Can H₅⁴⁺ as a trigonal bipyramid hold together at any size?

Nuclei 1–3 (charge 1) are at height z = 0, 0.6a from the z axis, at azimuths 0°, 120° and 240°; nucleus 4 (charge 1) is at (0,0,1.2a); nucleus 5 (charge 1) is at (0,0,−1.2a). They are held fixed. An electron in ℝ³, at distances r₁, …, r₅ from them, has H = −½Δ − 1/r₁ − … − 1/r₅ in atomic units. Does its ground energy E(a), plus the nuclear repulsion, ever fall below hydrogen's −0.5? If the charges are multiplied by t, below which t* does some size fall under the scaled atom's −0.5t²?

Bounds are rounded outwards (lower ones down, upper ones up), with coefficients of −1/a² rounded up and sizes after "up to" rounded down. The gap comes from the printed bounds.

The point group D₃h makes the sites within {1–3} and {4,5} equivalent. The repulsion is u/a with u = 3/1.04 + 6/1.34 + 1/2.4, which with exact distances is between 7.77 and 7.78. So H₅⁴⁺ can be bound only where B = a(−0.5 − E) exceeds u.

Large a. For any vector field F, ‖∇ψ + Fψ‖² ≥ 0 shows that E is above the least value of W = potential + ½div F − ½F². Take F radial, of size Z(1 − r²/(0.51a)²), within 0.51a of each nucleus Z, and zero elsewhere. There the other charges Z′, at distances xa, attract by at most Φ/a + Gr/a², with Φ = Σ Z′/x and G = Σ Z′/(x(x − 0.51)). So W ≥ −Z²/2 − Φ/a − Gr/a² + (Z²r²/2 − 2Zr)/(0.51a)². Minimizing over r leaves −Z²/2 − Φ/a − (2 + 0.2601G/Z)²/(0.5202a²). Outside, W is harmonic, and it jumps up on leaving a sphere, so it is no lower. With exact distances and Φ and G rounded up, E is above the least of these:
site 1: Φ = 2/1.04 + 2/1.34 ≈ 3.42 and G = 2/(1.04×0.529) + 2/(1.34×0.832) ≈ 5.43, giving −0.5 − 3.42/a − 22.4/a²;
site 4: Φ = 3/1.34 + 1/2.4 ≈ 2.66 and G = 3/(1.34×0.832) + 1/(2.4×1.89) ≈ 2.91, giving −0.5 − 2.66/a − 14.7/a².

Small a. E rises with a (Lieb–Simon) from the united atom's −12.5, so B ≤ u up to a = 7.77/12 ≥ 0.64. Birman–Schwinger floors carry that on. They keep 4 shells of Sturmians a site, and overstate the attraction by giving all later shells the next one's strength, 1/5:
E(0.64) ≥ −5.44 covers a ≤ 7.77/4.94, so up to 1.5.
E(1.5) ≥ −3.1 covers a ≤ 7.77/2.6, so up to 2.9.
E(2.9) ≥ −1.96 covers a ≤ 7.77/1.46, so up to 5.3.
From 5.3 on, the large-a formula gives B ≤ 7.7 ≤ 7.77. So no size of this H₅⁴⁺ is bound. With 1, 2 and 3 shells the steps only get to 1.9, 3.4 and 5.1. It takes 3 steps with 4 shells (40 ms) and 3 steps with 6 shells (70 ms).

Charges times t, at size a/t, have t² times the energy and t³ times the repulsion, so t* = sup B/u. (Below it the cluster beats one atom and bare nuclei, though it may still break up in other ways.) The floors below use 18 shells, or where starred Neumann bracketing with a sphere around each nucleus. Between rows E rises, and a²E lies above its chord, being a minimum of functions linear in a. That gives a ceiling on B throughout the stretch from the row before. The last column, from Gaussians, is uncertified.
a | E ≥ | B ≤ | B ≤, throughout | B ≈
0.5 | −6.237 | 2.87 | 3.12 | 2.87
1 | −4.087 | 3.59 | 3.59 | 3.59
1.5 | −3.078 | 3.87 | 3.87 | 3.86
2 | −2.487 | 3.98 | 3.98 | 3.97
2.5 | −2.099 | 4.00 | 4.01 | 3.99
3 | −1.825 | 3.98 | 4.01 | 3.97
4 | −1.466 | 3.87 | 3.98 | 3.85
5 | −1.246 | 3.73 | 3.87 | 3.71
6 | −1.105 | 3.63 | 3.73 | 3.60
8 | −0.9451 | 3.57 | 3.67 | 3.47
10 | −0.8625 | 3.63 | 3.66 | 3.43
12 | −0.8134 | 3.77 | 3.77 | 3.42
15 | −0.7712 | 4.07 | 4.08 | 3.42
20 | −0.7254* | 4.51 | 4.55 | 3.42
Beyond 20, the large-a formula gives B ≤ 4.54. At a = 2.5 a Sturmian trial function has E ≤ −2.096, so B reaches 3.99. The ceiling 4.55 comes from 15 ≤ a ≤ 20, where B is really about 3.42, so most of the slack there is in the floors. So 3.99/7.78 ≤ t* ≤ 4.55/7.77, or t* is in [0.512, 0.586], a gap of 14% of the lower end.